Building a superpotential for a potential that changes its power, one function at a time

In the continuum in three dimensions, H = −∇² + V(r) (ħ = 1, mass ½), with V(r) = 30(1 + r²)^(1/4). Bound the lowest level E with ℓ = 0 and with ℓ = 1 by factorizing H. Errors are relative to the kinetic energy.

Bounds are rounded outwards (lower ones down, upper ones up). Errors come from the printed numbers, unless stated otherwise.

For ℓ = 0 and any φ(r), let A = d/dr − 1/r + φ. On reduced radial functions H = A†A + L, where L = V + φ′ + 2φ/r − φ², so E ≥ inf L (Barta), as A†A ≥ 0. If the solution of Au = 0 has a finite norm and energy, it gives the upper bound ⟨L⟩. Maximizing inf L is a convex problem. Of 27 candidate terms, each step adds the one that does best and can be rounded and proved in interval arithmetic, with near ties going to the shorter formula. A few of the others, picked by rank, are compared with it, using unrounded and uncertified optima. The tables give each step's bounds, L at a few radii, and the time to round and prove the lower bound. Errors are measured from the middle of the node count's interval.

1. Alone, r/√(4 + r²) leaves an error of 1.4%. Using r/(4 + r²) instead would make it 7.1 times as large, and using r e^(−0.25r²) instead would make it 9.3 times as large. With φ = 4.74r/√(4 + r²), L = 30(1 + r²)^(1/4) + 14.22/√(4 + r²) − 22.4676r²/(4 + r²) − 4.74r²/(4 + r²)^(3/2) ≥ 37.105, tightest at r ≈ 1.2. Here u = r exp(−4.74√(4 + r²)).
2. Adding r e^(−4r²) removes 60% of the error. That gain would be 87% as large with r/(0.25 + r²), 79% with e^(−r) and 64% with 1/r. With φ = 4.71r/√(4 + r²) + 0.03r e^(−4r²), L = 30(1 + r²)^(1/4) + 14.13/√(4 + r²) − 22.1841r²/(4 + r²) − 4.71r²/(4 + r²)^(3/2) + 0.09e^(−4r²) − 0.24r²e^(−4r²) − 0.2826r²e^(−4r²)/√(4 + r²) − 0.0009r²e^(−8r²) ≥ 37.132, tightest at r ≈ 1.0. Here u = r exp(0.00375e^(−4r²) − 4.71√(4 + r²)).
3. Adding r e^(−0.25r²) removes 28% of the error. That gain would be 70% as large with r/(4 + r²), under 1% with 1/√r and under 1% with a constant. With φ = 4.9r/√(4 + r²) + 0.04r e^(−4r²) − 0.0994r e^(−0.25r²), φ′ = 19.6/(4 + r²)^(3/2) + 0.04(1 − 8r²)e^(−4r²) + 0.0497(r² − 2)e^(−0.25r²) and L ≥ 37.137, tightest at r ≈ 0.48 and 1.2.
4. Adding r/√(1 + r²) removes 97% of the error. That gain would be 99% as large with r e^(−r²). With φ = 4.973r/√(4 + r²) − 0.0036r e^(−4r²) − 0.469r e^(−0.25r²) + 0.3693r/√(1 + r²), φ′ = 19.892/(4 + r²)^(3/2) + 0.0036(8r² − 1)e^(−4r²) + 0.2345(r² − 2)e^(−0.25r²) + 0.3693/(1 + r²)^(3/2) and L ≥ 37.14955, tightest at r ≈ 0.67 and 1.4.
5. Adding r/(1 + r²) removes 59% of the error. That gain would be 76% as large with r e^(−r²). With φ = 4.55r/√(4 + r²) + 0.0037r e^(−4r²) − 0.515r e^(−0.25r²) + 0.85158r/√(1 + r²) − 0.23199r/(1 + r²), φ′ = 18.2/(4 + r²)^(3/2) + 0.0037(1 − 8r²)e^(−4r²) + 0.2575(r² − 2)e^(−0.25r²) + 0.85158/(1 + r²)^(3/2) + 0.23199(1 + r)(r − 1)/(1 + r²)² and L ≥ 37.14978, tightest at r ≈ 0.39 and 0.93.

A validated node count gives 37.14993953 < E < 37.14993955, with a kinetic energy near 3.16.
step | lower | error | upper | error | L(0.1) | L(0.43) | L(0.74) | L(1.1) | L(2) | time
1 | 37.105 | 1.4% | 37.15030 | 0.011% | 37.114 | 37.156 | 37.156 | 37.108 | 37.816 | 20 ms
2 | 37.132 | 0.57% | 37.15059 | 0.021% | 37.153 | 37.135 | 37.137 | 37.134 | 37.932 | 50 ms
3 | 37.137 | 0.41% | 37.15016 | 0.0070% | 37.168 | 37.138 | 37.147 | 37.139 | 37.651 | 80 ms
4 | 37.14955 | 0.012% | 37.1499413 | 0.000056% | 37.14961 | 37.14966 | 37.14957 | 37.14988 | 37.1850 | 0.1 s
5 | 37.14978 | 0.0050% | 37.14994019 | 0.000021% | 37.14986 | 37.14978 | 37.14983 | 37.14987 | 37.1644 | 0.2 s

Refitting without one term multiplies the final unrounded error by 34 (r/√(4 + r²)), 1.5 (r e^(−4r²)), 23 (r e^(−0.25r²)), 4.1 (r/√(1 + r²)) and 2.5 (r/(1 + r²)). At step 3 the dual optimum (uncertified), the lowest-energy distribution that these terms can't rule out, puts probabilities 0.58 and 0.42 at r ≈ 0.480 and 1.18. Its ⟨r⟩ ≈ 0.774 and ⟨V⟩ ≈ 34.0 compare with the true 0.775 and 34.0.

For ℓ = 1, L = V + φ′ + 4φ/r − φ².

1. Alone, r e^(−0.2r) leaves an error of 0.78%. Using r/√(4 + r²) instead would make it 1.8 times as large, and using r/(4 + r²) instead would make it 14 times as large. With φ = 2.48r e^(−0.2r), L = 30(1 + r²)^(1/4) + 12.4e^(−0.2r) − 0.496r e^(−0.2r) − 6.1504r²e^(−0.4r) ≥ 41.298, tightest at r ≈ 1.1.
2. Adding r/(0.25 + r²) removes 80% of the error. That gain would be 99% as large with r/√(0.04 + r²). With φ = 2.504r e^(−0.2r) − 0.035r/(0.25 + r²), L = 30(1 + r²)^(1/4) + 12.52e^(−0.2r) − 0.5008r e^(−0.2r) − 6.270016r²e^(−0.4r) − 0.175/(0.25 + r²) + 0.17528r²e^(−0.2r)/(0.25 + r²) + 0.068775r²/(0.25 + r²)² ≥ 41.3279, tightest at r ≈ 0.71 and 1.5.
3. Adding r e^(−2r) removes 30% of the error. That gain would be 81% as large with r e^(−4r²). With φ = 2.512r e^(−0.2r) − 0.08r/(0.25 + r²) + 0.212r e^(−2r), φ′ = 0.5024(5 − r)e^(−0.2r) + 0.32(1 + 2r)(2r − 1)/(1 + 4r²)² + 0.212(1 − 2r)e^(−2r) and L ≥ 41.3301, tightest at r ≈ 0.77 and 1.3.

A validated node count gives 41.33528 < E < 41.33529, with a kinetic energy near 4.80.
step | lower | error | upper | error | L(0.3) | L(0.7) | L(1.1) | L(1.5) | L(2) | time
1 | 41.298 | 0.78% | u ∉ L² | – | 41.700 | 41.345 | 41.298 | 41.321 | 41.453 | 20 ms
2 | 41.3279 | 0.15% | u ∉ L² | – | 41.3848 | 41.3285 | 41.3330 | 41.3280 | 41.3969 | 50 ms
3 | 41.3301 | 0.11% | u ∉ L² | – | 41.3457 | 41.3303 | 41.3308 | 41.3320 | 41.4104 | 90 ms

At step 2 the dual optimum (uncertified), the lowest-energy distribution that these terms can't rule out, puts probabilities 0.53 and 0.47 at r ≈ 0.728 and 1.48. Its ⟨r⟩ ≈ 1.08 and ⟨V⟩ ≈ 36.5 compare with the true 1.08 and 36.5.